Anticommutation bounds for the Kitaev model on a hexagonal prism

With Pauli matrices X, Y, Z on 12 sites, H is the sum of
−2XᵢXⱼ on i–j = 1–2, 3–9, 4–5, 6–12, 7–8, 10–11
−YᵢYⱼ on i–j = 1–7, 2–3, 4–10, 5–6, 8–9, 11–12
−2ZᵢZⱼ on i–j = 1–6, 2–8, 3–4, 5–11, 7–12, 9–10
Bound its lowest eigenvalue E₀.

Bounds are rounded outwards (lower ones down, upper ones up). Percentages come from the printed bounds.

The 18 terms alone give E₀ ≥ −12×2 − 6×1 = −30. If strings P anticommute in pairs, (Σ cP)² = Σ c². Split H into such groups, and add up their minima:
  −2X₁X₂ − Y₂Y₃ − 2Z₂Z₈ ≥ −3
  −2X₃X₉ − Y₈Y₉ − 2Z₉Z₁₀ ≥ −3
  −2X₄X₅ − Y₄Y₁₀ − 2Z₃Z₄ ≥ −3
  −2X₆X₁₂ − Y₅Y₆ − 2Z₁Z₆ ≥ −3
  −2X₇X₈ − Y₁Y₇ − 2Z₇Z₁₂ ≥ −3
  −2X₁₀X₁₁ − Y₁₁Y₁₂ − 2Z₅Z₁₁ ≥ −3
So E₀ ≥ −6×3 ≥ −18.000.

From above, take a stabilizer state with X₃X₉ = X₄X₅ = X₁₀X₁₁ = Z₁Z₆ = Z₂Z₈ = Z₇Z₁₂ = +1. The other 12 terms average 0, as each anticommutes with one of these (X₁X₂ with Z₁Z₆, X₆X₁₂ with Z₁Z₆, X₇X₈ with Z₂Z₈, Y₁Y₇ with Z₁Z₆, Y₂Y₃ with X₃X₉, Y₄Y₁₀ with X₄X₅, Y₅Y₆ with X₄X₅, Y₈Y₉ with X₃X₉, …). So E₀ ≤ −6×2 = −12.

A Lanczos vector on 4096 states certifies E₀ ≤ −17.44900. Relative to that upper bound, the groups are 3.2% off and the stabilizer state 31%. A moment bound minimizes ⟨H⟩ requiring only ⟨O†O⟩ ≥ 0, for O in the span of 1 and:
  the 36 single Paulis (6 moments after symmetry): no gain over −30
  the 18 terms, knowing only which anticommute (Lovász): E₀ ≥ −18.001, 3.2% off
  the terms, with their true products (45 moments): E₀ ≥ −18.001, 3.2% off
  + all strings on a site or bond (90 moments, 0.4 s): E₀ ≥ −18.001, 3.2% off
  + products of touching terms (198 moments, 0.2 s): E₀ ≥ −17.44901, <0.001% off
  + products of any two terms (602 moments, 1 s): E₀ ≥ −17.44901, <0.001% off

Uncertified means of each type of term:
term | Lovász | last relaxation | a ground state
XX | 0.667 | 0.636 | 0.636
YY | 0.333 | 0.364 | 0.364
ZZ | 0.667 | 0.636 | 0.636